Certified bond orders and spin densities of the cation of octatetraene in the Pariser–Parr–Pople model

The neutral parent is C₈H₁₀, with the SMILES C=CC=CC=CC=C. Its eight carbons, numbered in that order, have one π orbital each, and the seven bonds are 1–2–…–8. The Hamiltonian is H = −Σ tᵢⱼhᵢⱼ + U Σ nᵢ↑nᵢ↓ + Σ Vᵢⱼ(nᵢ − 1)(nⱼ − 1), where hᵢⱼ = Σσ (c†ᵢσ cⱼσ + h.c.) hops along a bond. The hopping tᵢⱼ is 2.2 eV on 2–3, 4–5 and 6–7, and 2.6 eV on the other bonds, with U = 11.13 eV. The geometry is idealized as flat, with bonds of 1.4 Å and 120° angles; 1–2–3–4, 2–3–4–5, 3–4–5–6, 4–5–6–7 and 5–6–7–8 are trans. The last sum has each pair of atoms once. At r Å apart, Vᵢⱼ is the Mataga–Nishimoto form U/(1 + Ur/14.4) rounded to 0.01 eV, which at the shortest distances gives 5.35 eV at 1.40 Å, 3.87 eV at 2.425 Å and 2.88 eV at 3.70 Å.

Consider the lowest state of this finite lattice model with seven π electrons and total spin S = Sᶻ = 1/2, or the equal mixture if there are several. We bound its expectation values of 12 local operators X, such as h₁₂, Sᶻ₁, n₁↑n₁↓ and S₁·S₂. A bond's order is ⟨hᵢⱼ⟩/2.

Bounds are rounded outwards (lower ones down, upper ones up, after a tiny safety margin that can shift even round values). Ratios and percentages come from the printed numbers.

The Hückel levels are ±4.518, ±3.709, ±2.487 and ±1.096 eV, so seven free electrons leave an open shell, with one in the orbital at −1.096 eV. Atom by atom, the frontier orbital is (0.43, 0.18, −0.42, −0.33, 0.33, 0.42, −0.18, −0.43) at −1.096 eV. A Lanczos vector of spin 1/2 over 3920 determinants shows that the lowest doublet has ⟨H⟩ ≤ −15.9294 eV, against −14.3539 eV for the best determinant found, a correlation energy of 1.5755 eV. So that doublet's ⟨X⟩ lies between the least and greatest values over all moments that obey its ceiling on ⟨H⟩, make ⟨A†B⟩ a positive semidefinite matrix, and have ⟨A†Z⟩ = 0 for Z = Σnᵢ − 7 and the total Sᶻ − 1/2 and S⁺. They are also invariant under the symmetry (1↔8, 2↔7, 3↔6, 4↔5). A and B run over 1, cᵢσ, nᵢ, nᵢ↑nᵢ↓, cᵢ↑cᵢ↓ and the spins Sᵢ and the families below, together with adjoints, spin-rotated images and i ↔ j.

level | added | moments | ⟨H⟩ ≥ | room under the ceiling | room/correlation energy | seconds for all X
1 | nᵢ↓cᵢ↑ on the 8 atoms | 296 | −18.3788 | 2.4494 | 155% | 5.8
2 | c†ᵢσ cⱼσ′ and cᵢσ cⱼσ′ on the 7 bonds | 680 | −16.8972 | 0.9678 | 61% | 28
3 | Sᶻᵢcⱼ↑ + S⁻ᵢcⱼ↓ on the 7 bonds; nᵢcⱼ↑ on the 7 bonds; c†ⱼ↓cᵢ↑cᵢ↓ on the 7 bonds | 1760 | −16.3442 | 0.4148 | 26% | 180
4 | stationarity conditions, ⟨[H, A†B]⟩ = 0, true of any eigenstate, for A and B of the form cᵢ↑ or nᵢ↓cᵢ↑ | 1858 | −16.3439 | 0.4145 | 26% | 210

Each end of each interval on ⟨X⟩ has its own verified certificate.

X | free electrons | level 1 | level 2 | level 3 | level 4 | symmetry-averaged trial state
h₁₂ | 1.650 | [0.53, 1.94] | [0.85, 1.80] | [1.078, 1.720] | [1.098, 1.676] | 1.505
h₂₃ | 0.994 | [0.00, 1.68] | [0.48, 1.46] | [0.615, 1.302] | [0.642, 1.288] | 0.909
h₃₄ | 1.371 | [0.31, 1.90] | [0.71, 1.69] | [0.897, 1.537] | [0.901, 1.534] | 1.278
h₄₅ | 1.109 | [−0.47, 1.90] | [0.24, 1.66] | [0.539, 1.472] | [0.544, 1.461] | 1.062
h₁₂ − h₂₃ | 0.656 | [−0.95, 1.74] | [−0.47, 1.22] | [−0.141, 1.041] | [−0.108, 0.961] | 0.596
Sᶻ₁ | 0.092 | [−0.24, 0.35] | [−0.13, 0.32] | [−0.068, 0.281] | [−0.011, 0.243] | 0.126
Sᶻ₂ | 0.016 | [−0.23, 0.34] | [−0.17, 0.23] | [−0.134, 0.161] | [−0.092, 0.103] | −0.027
Sᶻ₃ | 0.087 | [−0.24, 0.35] | [−0.14, 0.28] | [−0.074, 0.237] | [−0.032, 0.196] | 0.113
n₁↑n₁↓ | 0.158 | [−0.01, 0.30] | [0.000, 0.199] | [0.013, 0.154] | [0.028, 0.112] | 0.073
n₂↑n₂↓ | 0.234 | [−0.01, 0.44] | [0.01, 0.31] | [0.053, 0.251] | [0.078, 0.205] | 0.148
S₁·S₂ | −0.253 | [−0.68, 0.68] | [−0.56, −0.11] | [−0.500, −0.203] | [−0.491, −0.209] | −0.388
S₂·S₃ | −0.091 | [−0.66, 0.66] | [−0.43, 0.07] | [−0.310, −0.018] | [−0.305, −0.021] | −0.128

Level 3 proves that the interaction lowers ⟨n₁↑n₁↓⟩. No level proves that bond 1–2 has a higher order than 2–3, that the interaction lowers ⟨S₁·S₂⟩ or that the spin density on atom 2 is negative, as in the trial state. Subtracting level 4's intervals of h₁₂ and h₂₃ would give [−0.190, 1.034], 1.14 times as wide as bounding the difference itself. Stationarity narrows the intervals by 1% for h₃₄ up to 40% for n₁↑n₁↓.

A worse trial state raises the ceiling. At level 3 the interval for h₂₃ then grows like this:

ceiling raised by | room | interval | width/√room
0 | 0.4148 | [0.615, 1.302] | 1.1
0.4 | 0.8148 | [0.462, 1.418] | 1.1
1 | 1.4148 | [0.284, 1.538] | 1.1
6 | 6.4148 | [−0.701, 1.929] | 1.0

From the first row to the third, the width goes as the room to the power 0.49, near the ½ expected if the least energy at fixed ⟨X⟩ is quadratic in ⟨X⟩.